Orientation of INC in 20 kV/cm

Treat INC as a rigid linear rotor with B = 3.472 GHz. A static field of 20 kV/cm acts on its dipole of 3.61 D (B3LYP/def2-TZVPPD). The coupling is 0.5034 GHz per D·kV/cm. In units of B, rounded, with constants dropped and nuclear spin ignored,

H = J² − 10.5 cos θ,

where θ is the angle between axis and field. The angular momentum J has projection M = 2 on the field. Bound the lowest energy E in this sector, and its ⟨cos θ⟩. All claims are about this model, not about experiment.

Bounds, including derived ones and the tabulated min U and max U, are rounded outwards (lower ones down, upper ones up). Slacks come from the printed numbers.

Put c = cos θ and write the state's θ dependence as (1 − c²)f(c). Then H takes f to −(1 − c²)f″ + 6cf′ + (6 − 10.5c)f. Dropping the derivatives gives E ≥ −4.50, from c = 1. The field-free state f = 1 has ⟨c⟩ = 0 and ⟨c²⟩ = 1/7, so E ≤ 6.000.

For f = exp(∫W dc) the local energy is

U = 6 − 10.5c + 6cW − (1 − c²)(W′ + W²),

and Barta's inequalities put E between its least and greatest values on [−1, 1]. The least is concave in W, so finding a good polynomial W is a convex problem.

W = 1.46 gives U = 3.8684 − 1.74c + 2.1316c², with minimum 3.513 at c = 0.41.

W = 1.578 − 0.214c gives U ≈ 3.72392 − 0.35662c + 0.94629c² − 0.67538c³ + 0.0458c⁴, with minima 3.6835 at c = 0.26 and 3.6840 at c = 1.

W = 1.6094 − 0.3074c + 0.073c² gives U ≈ 3.717232 − 0.000141c + 0.108901c² − 0.360579c³ + 0.324138c⁴ − 0.04488c⁵ + 0.005329c⁶, with minima 3.71723 at c = 0.0006 and 3.71714 at c = 0.63.

In the table, Ritz's upper bound uses a polynomial f of one degree more than W. Degree 25 gives E ≤ 3.72135302, which is 2.28 below the field-free state's energy. Slack is the distance from min U up to that bound, relative to 2.28. The moments are those of the dual optimum, an uncertified distribution on the lowest points of U.

degree of W | min U | slack | max U | Ritz | ⟨c⟩ | ⟨c²⟩ | time
0 | 3.51 | 9.3% | 7.8 | 4.03 | 0.407 | 0.165 | 30 ms
1 | 3.683 | 1.7% | 5.8 | 3.740 | 0.390 | 0.231 | 50 ms
2 | 3.7171 | 0.19% | 4.57 | 3.72185 | 0.387 | 0.241 | 60 ms
3 | 3.7203 | 0.046% | 4.16 | 3.7213595 | 0.386 | 0.242 | 90 ms
5 | 3.721307 | 0.0020% | 3.803 | 3.72135302 | 0.386 | 0.242 | 200 ms
7 | 3.7213507 | 0.00010% | 3.735 | 3.72135302 | 0.386 | 0.242 | 200 ms

The state of degree 25 has ⟨c⟩ = 0.386 and ⟨c²⟩ = 0.242. Altogether 3.7213507 ≤ E ≤ 3.72135302, or about 12.92 GHz for INC. Barta's lower bound is closer than Ritz's upper one at degree 0. The constant W = 10.5/6 would make U flat, and the bound exact, if the cos²θ coupling were W² ≈ 3.06 in place of 0.

E is concave in the coupling x = 10.5 of cos θ, with slope −⟨cos θ⟩. Lower bounds on either side (each from its own W), with the Ritz bound at x (rounded up), therefore enclose the slope. W of degree 0 gives E ≥ 4.62 at x = 7.5 and E ≥ 2.19 at 13.5, so (4.62 − 3.73)/3 ≤ ⟨cos θ⟩ ≤ (3.73 − 2.19)/3, or 0.29 ≤ ⟨cos θ⟩ ≤ 0.52. W of degree 1 gives E ≥ 4.061 at x = 9.5 and E ≥ 3.281 at 11.5, so (4.061 − 3.722)/1 ≤ ⟨cos θ⟩ ≤ (3.722 − 3.281)/1, or 0.33 ≤ ⟨cos θ⟩ ≤ 0.45. W of degree 7 gives E ≥ 3.7252102 at x = 10.49 and E ≥ 3.7174888 at 10.51, so (3.7252102 − 3.7213531)/0.01 ≤ ⟨cos θ⟩ ≤ (3.7213531 − 3.7174888)/0.01, or 0.38571 ≤ ⟨cos θ⟩ ≤ 0.38643. The mean dipole of INC along the field is between 1.3924 and 1.3951 D.

Gaps and ratios use the printed bounds unless stated. Intermediate decimals and uncertified values are each rounded from full precision. The final lower bound is the table's at degree 7.